Handy–Bessis bounds for the potential −1/r + 6r + 0.1r² (five dimensions, ℓ = 1)

A particle in five dimensions has H = p² + V(r), with V = −1/r + 6r + 0.1r² and ħ = 2m = 1. Its angular momentum is ℓ = 1. Bound the lowest level of this sector, E₀.

Bounds, including derived ones, are rounded outwards (lower ones down, upper ones up). Widths and widening factors come from the printed numbers.

The reduced radial function u obeys −u″ + Uu = Eu, with U = 6r⁻² − r⁻¹ + 6r + 0.1r², and vanishes at the origin like r³. The lowest state has no node, so μₜ = ∫rᵗ Gu dr, with G = r³, are the moments of a positive measure. For a test function Gh, (H − E)Gh = GR with
  R = −h″ − 6r⁻¹h′ + (0.1r² + 6r − r⁻¹ − E)h.
At E = E₀, ∫GRu dr = 0. Taking h = rᵗ gives
  0.1μₜ₊₂ + 6μₜ₊₁ − Eμₜ − μₜ₋₁ − t(t + 5)μₜ₋₂ = 0
With μ₀ = 1, in terms of E, μ₁ and μ₋₁,
  μ₂ = 10E − 60μ₁ + 10μ₋₁
  μ₃ = 10 − 600E + 3600μ₁ + 10Eμ₁ − 540μ₋₁
  μ₄ = −460 + 36000E + 100E² − 215990μ₁ − 1200Eμ₁ + 32400μ₋₁ + 100Eμ₋₁
  μ₅ = 27600 − 2159800E − 12000E² + 12959040μ₁ + 108000Eμ₁ + 100E²μ₁ − 1943900μ₋₁ − 11400Eμ₋₁

Their Hankel matrix must be positive, also when weighted by r⁻¹. For instance,
  μ₂ − μ₁² = 10E − 60μ₁ + 10μ₋₁ − μ₁² ≥ 0
  μ₁μ₃ − μ₂² = −100E² + 10μ₁ + 600Eμ₁ − 200Eμ₋₁ + 10Eμ₁² + 660μ₁μ₋₁ − 100μ₋₁² ≥ 0
Where that fails, some h has R > 0, which the integral above forbids at E₀. At E = 13,
  h = r⁴ − 12r³ + 55r² − 114r + 90.6
  h′ = 4r³ − 36r² + 110r − 114
  h″ = 12r² − 72r + 110
  R = 0.1r⁶ + 4.8r⁵ − 79.5r⁴ + 473.6r³ − 1413.94r² + 2258.6r − 1833.8 + 593.4r⁻¹
R is positive for r > 0, with minimum 0.53 at r ≈ 2.35. As h > 0 too, the local energy E + R/h exceeds E, and E₀ > 13 (Barta).
At E = 14.5,
  h = r⁶ − 16r⁵ + 100r⁴ − 296r³ + 368r² + 10r − 289
  h′ = 6r⁵ − 80r⁴ + 400r³ − 888r² + 736r + 10
  h″ = 30r⁴ − 320r³ + 1200r² − 1776r + 736
  R = 0.1r⁸ + 4.4r⁷ − 100.5r⁶ + 801.4r⁵ − 3239.2r⁴ + 7201r³ − 8608.9r² + 4857r − 971.5 + 229r⁻¹
R is positive for r > 0, with minimum 1.4 at r ≈ 2.88. Here h changes sign at r ≈ 2.62. Kept only where h < 0, so that hR < 0, the test function is a trial state of energy below E, so E₀ < 14.5.
The table has the best bounds found as more moments are used, each with an exactly checked h. Diagonalization guides the search for E. The interval's width is relative to the first excitation energy in this sector, E₁ − E₀ ≈ 4.88.

moments up to | matrix size | E₀ | width | seconds
r² | 2 | none | — | 0.01
r⁴ | 3 | ≥ 10.7 | — | 0.03
r⁶ | 4 | [13.13, 19.9] | 1.4 | 0.04
r⁸ | 5 | [13.24, 14.2] | 0.20 | 0.04
r¹⁰ | 6 | [13.45, 13.587] | 0.028 | 0.04
r¹² | 7 | [13.535, 13.585] | 0.010 | 0.05
r¹⁴ | 8 | [13.5582, 13.5639] | 0.0012 | 0.06
r¹⁶ | 9 | [13.5582, 13.5602] | 4.1×10⁻⁴ | 0.07
r²⁰ | 11 | [13.559328, 13.559391] | 1.3×10⁻⁵ | 0.1
r²⁴ | 13 | [13.5593499, 13.5593518] | 3.9×10⁻⁷ | 0.2
r²⁸ | 15 | [13.55935116, 13.55935122] | 1.2×10⁻⁸ | 0.2

With moments up to r¹⁰: leaving out the matrix weighted by r⁻¹ widens the interval to [11.7, 21.9], by a factor of 74. Any positive factor may multiply both the measure and the test function, which changes the recursion. With moments up to r¹⁰, and factors scaled to the diagonalized state's size:

factor | E₀ | width
exp(−r) | [13.5546, 13.585] | 0.0062
exp(−2r) | [13.553, 13.5611] | 0.0017
exp(−6r) | [13.5551, 13.595] | 0.0082
exp(−0.3r²) | ≤ 30.4 | —
exp(−0.7r²) | ≤ 13.559380 | —
exp(−2r²) | ≤ 13.95 | —

With the factor exp(−2r),
  R = −h″ + (4 − 6r⁻¹)h′ + (0.1r² + 6r − 4 + 11r⁻¹ − E)h
  0.1μₜ₊₂ + 6μₜ₊₁ − [4 + E]μₜ + (4t + 11)μₜ₋₁ − t(t + 5)μₜ₋₂ = 0
At E = 13.52,
  h = r⁶ − 17r⁵ + 110r⁴ − 315r³ + 340r² − 37.3r + 102
  h′ = 6r⁵ − 85r⁴ + 440r³ − 945r² + 680r − 37.3
  h″ = 30r⁴ − 340r³ + 1320r² − 1890r + 680
  R = 0.1r⁸ + 4.3r⁷ − 108.52r⁶ + 961.34r⁵ − 4376.2r⁴ + 11375.07r³ − 17375.4r² + 15285.496r − 7106.54 + 1345.8r⁻¹
R is positive for r > 0, with minimum 0.25 at r ≈ 1.41. Also h > 0, so E₀ > 13.52.
At E = 13.61,
  h = r⁶ − 57r⁴ + 230r³ − 203r² − 155r − 80
  h′ = 6r⁵ − 228r³ + 690r² − 406r − 155
  h″ = 30r⁴ − 684r² + 1380r − 406
  R = 0.1r⁸ + 6r⁷ − 23.31r⁶ − 284r⁵ + 2297.47r⁴ − 6822.8r³ + 9978.83r² − 7127.45r + 1925.8 + 50r⁻¹
R is positive for r > 0, with minimum 0.41 at r ≈ 1.03. Here h changes sign at r ≈ 3.33, so E₀ < 13.61.

moments up to | E₀ with this factor | width | seconds
r² | ≥ 12.4 | — | 0.02
r⁴ | [12.4, 14.3] | 0.39 | 0.02
r⁶ | [13.40, 13.88] | 0.098 | 0.03
r⁸ | [13.532, 13.599] | 0.014 | 0.04
r¹⁰ | [13.553, 13.5611] | 0.0017 | 0.04
r¹² | [13.55918, 13.5606] | 2.9×10⁻⁴ | 0.05
r¹⁴ | [13.55922, 13.55942] | 4.1×10⁻⁵ | 0.06
r¹⁶ | [13.559341, 13.559359] | 3.7×10⁻⁶ | 0.08
r²⁰ | [13.55935092, 13.55935125] | 6.8×10⁻⁸ | 0.1

Together, these bounds put E₀ in [13.55935116, 13.55935122].

Perturbation theory about the Coulomb potential −12/r, whose lowest state is r³ exp(−2r), multiplies that state by 1 + h₁ + h₂ + …, with
  h₁ = (220r − 93r² − r³)/120
  h₂ = (3668705r² − 2795765r³ + 668105r⁴ + 14952r⁵ + 80r⁶)/2304000
Its partial sums, of the terms as rounded, compare with the best bounds on E₀ as follows.

order | energy term | sum | (sum − nearer bound)/(E₁ − E₀)
0 and 1 | 851/60 ≈ 14.183 | 14.183 | 0.13
2 | ≈ −2.126 | 12.057 | −0.31
3 | ≈ 7.670 | 19.727 | 1.3
4 | ≈ −39.254 | −19.527 | −6.8
5 | ≈ 246.241 | 226.714 | 44

Let E* be the lowest level for ℓ = 2. With test functions r⁴ exp(−2r) h,
  R = −h″ + (4 − 8r⁻¹)h′ + (0.1r² + 6r − 4 + 15r⁻¹ − E)h
  0.1μₜ₊₂ + 6μₜ₊₁ − [4 + E]μₜ + (4t + 15)μₜ₋₁ − t(t + 7)μₜ₋₂ = 0
  μ₂ = 40 + 10E − 60μ₁ − 150μ₋₁
  μ₃ = −2590 − 600E + 3640μ₁ + 10Eμ₁ + 9080μ₋₁
  μ₄ = 157180 + 36800E + 100E² − 221030μ₁ − 1200Eμ₁ − 550800μ₋₁ − 1500Eμ₋₁
At E = 16.415,
  h = r⁶ − 17r⁵ + 110r⁴ − 327r³ + 411r² − 147r + 104.8
  h′ = 6r⁵ − 85r⁴ + 440r³ − 981r² + 822r − 147
  h″ = 30r⁴ − 340r³ + 1320r² − 1962r + 822
  R = 0.1r⁸ + 4.3r⁷ − 111.415r⁶ + 1013.355r⁵ − 4839.55r⁴ + 13557.005r³ − 22931.085r² + 22892.805r − 12330.492 + 2748r⁻¹
R is positive for r > 0, with minimum 0.14 at r ≈ 1.80. Also h > 0, so E* > 16.415.
At E = 16.5,
  h = r⁶ + 50r⁵ − 570r⁴ + 1900r³ − 1426r² − 1880r − 110
  h′ = 6r⁵ + 250r⁴ − 2280r³ + 5700r² − 2852r − 1880
  h″ = 30r⁴ + 1000r³ − 6840r² + 11400r − 2852
  R = 0.1r⁸ + 11r⁷ + 222.5r⁶ − 4216r⁵ + 24614.4r⁴ − 68364r³ + 94322r² − 51918r − 7797 + 13390r⁻¹
R is positive for r > 0, with minimum 1.0 at r ≈ 1.23. Here h changes sign at r ≈ 3.64, so E* < 16.5.
Moments up to r²⁰ put E* in [16.43955318, 16.43955372], and E* − E₀ in [2.88020196, 2.88020256].